A relativistic kinetic energy with a quadratic-plus-quartic potential on the line

(a) A particle on the line has H = √(p² + M²) + V with M = 1/2 and V = x⁴ − x²/4 (ħ = c = 1). Enclose its lowest energy E₀ among odd states.
(b) As in (a), with M = 1.
(c) As in (a), with M = 2.

Bounds are rounded outwards (lower ones down, upper ones up), and Kato's constant is rounded down. Gaps and percentages come from the rounded numbers as printed.

(a) Writing ψ = xf(|x|) makes f a radial function in 3 dimensions, on which |p| acts as it does there. As e^(−t|p|) preserves positivity, Barta's |p| ≥ (|p|φ)/φ holds for φ > 0. On the Poisson kernel b(b² + x²)^(−2), and on its integral over b, |p| acts as −∂/∂b. Take x > 0, since all terms are even. By Cauchy–Schwarz, √(p² + M²) ≥ k|p| + M√(1 − k²) for 0 ≤ k ≤ 1.

Kato's inequality has the constant 2/π > 5/8 here, so |p| ≥ (5/8)/x. With k = 12/13 and U = V + (12/13)((5/8)/x),
  x(U − 11/12) = x⁵ − x³/4 − 11x/12 + 15/26 = x(x − 2/3)²(x² + 4x/3 + 13/12) + (23/27)(x − 151/184)² + 1667/516672 ≥ 0
so E₀ ≥ 11/12 + 5/26 = 173/156 > 1.10.

φ = (1 + x²)^(−1) gives |p| ≥ 2/(1 + x²). With k = 12/13 and U = V + (12/13)(2/(1 + x²)),
  (x² + 1)(U − 4/3) = x⁶ + 3x⁴/4 − 19x²/12 + 20/39 = x²(x² − 1/2)² + (7/4)(x² − 11/21)² + 107/3276 ≥ 0
so E₀ ≥ 4/3 + 5/26 = 119/78 > 1.52.

φ = (1 + x²)^(−2) gives |p| ≥ (3 − x²)/(1 + x²). With k = 24/25 and U = V + (24/25)((3 − x²)/(1 + x²)),
  (x² + 1)(U − 8/5) = x⁶ + 3x⁴/4 − 281x²/100 + 32/25 = (x² − 3/4)²(x² + 9/4) + x²/400 + 23/1600 ≥ 0
so E₀ ≥ 8/5 + 7/50 = 87/50 = 1.74.

Upper bound. The state f = e^(−a²x²/2) has ⟨H⟩ ≤ √(3a²/2 + 1/4) + 15/(4a⁴) − 3/(8a²), by concavity of the root. That is least near a = 1.61, and a = 5/3 gives E₀ ≤ √159/6 + 243/500 − 27/200 < 2.46.

So 1.74 ≤ E₀ ≤ 2.46, a gap of 40% of the height above M + min V (1.81). Numerically (uncertified) E₀ ≈ 2.297. On the same scale the lower bounds 1.10, 1.52 and 1.74 miss it by 66%, 43% and 31%, and the upper by 9.0%.

(b) Kato's inequality has the constant 2/π > 5/8 here, so |p| ≥ (5/8)/x. With k = 3/5 and U = V + (3/5)((5/8)/x),
  x(U − 5/8) = x⁵ − x³/4 − 5x/8 + 3/8 = (x − 2/3)²(x³ + 4x²/3 + 13x/12 + 27/32) + 7x²/864 + x/54 ≥ 0
so E₀ ≥ 5/8 + 4/5 = 57/40 > 1.42.

φ = (1 + x²)^(−1) gives |p| ≥ 2/(1 + x²). With k = 4/5 and U = V + (4/5)(2/(1 + x²)),
  (x² + 1)(U − 59/50) = x⁶ + 3x⁴/4 − 143x²/100 + 21/50 = (x² − 1/2)²(x² + 42/25) + 7x⁴/100 ≥ 0
so E₀ ≥ 59/50 + 3/5 = 89/50 = 1.78.

φ = (1 + x²)^(−2) gives |p| ≥ (3 − x²)/(1 + x²). With k = 4/5 and U = V + (4/5)((3 − x²)/(1 + x²)),
  (x² + 1)(U − 11/8) = x⁶ + 3x⁴/4 − 97x²/40 + 41/40 = x²(x² − 3/4)² + (9/4)(x² − 2/3)² + x²/80 + 1/40 ≥ 0
so E₀ ≥ 11/8 + 3/5 = 79/40 > 1.97.

Upper bound. The state f = e^(−a²x²/2) has ⟨H⟩ ≤ √(3a²/2 + 1) + 15/(4a⁴) − 3/(8a²), by concavity of the root. That is least near a = 1.64, and a = 5/3 gives E₀ ≤ √186/6 + 243/500 − 27/200 < 2.63.

So 1.97 ≤ E₀ ≤ 2.63, a gap of 43% of the height above M + min V (1.52). Numerically (uncertified) E₀ ≈ 2.504. On the same scale the lower bounds 1.42, 1.78 and 1.97 miss it by 71%, 48% and 35%, and the upper by 8.3%.

(c) Kato's inequality has the constant 2/π > 5/8 here, so |p| ≥ (5/8)/x. With k = 5/13 and U = V + (5/13)((5/8)/x),
  x(U − 13/30) = x⁵ − x³/4 − 13x/30 + 25/104 = x(x − 5/8)²(x² + 5x/4 + 59/64) + (85/128)(x − 3/5)² + 211x/61440 + 11/8320 ≥ 0
so E₀ ≥ 13/30 + 24/13 = 889/390 > 2.27.

φ = (1 + x²)^(−1) gives |p| ≥ 2/(1 + x²). With k = 3/5 and U = V + (3/5)(2/(1 + x²)),
  (x² + 1)(U − 9/10) = x⁶ + 3x⁴/4 − 23x²/20 + 3/10 = x²(x² − 1/2)² + (7/4)(x² − 2/5)² + 1/50 ≥ 0
so E₀ ≥ 9/10 + 8/5 = 5/2 = 2.5.

φ = (1 + x²)^(−2) gives |p| ≥ (3 − x²)/(1 + x²). With k = 3/5 and U = V + (3/5)((3 − x²)/(1 + x²)),
  (x² + 1)(U − 31/28) = x⁶ + 3x⁴/4 − 137x²/70 + 97/140 = (x² − 3/5)²(x² + 269/140) + (1/35)(x² − 1/5)² ≥ 0
so E₀ ≥ 31/28 + 8/5 = 379/140 > 2.70.

Upper bound. The state f = e^(−a²x²/2) has ⟨H⟩ ≤ √(3a²/2 + 4) + 15/(4a⁴) − 3/(8a²), by concavity of the root. That is least near a = 1.71, and a = 5/3 gives E₀ ≤ 7√6/6 + 243/500 − 27/200 = 351/1000 + 7√6/6 < 3.21.

So 2.70 ≤ E₀ ≤ 3.21, a gap of 44% of the height above M + min V (1.15). Numerically (uncertified) E₀ ≈ 3.136. On the same scale the lower bounds 2.27, 2.50 and 2.70 miss it by 75%, 55% and 38%, and the upper by 6.4%.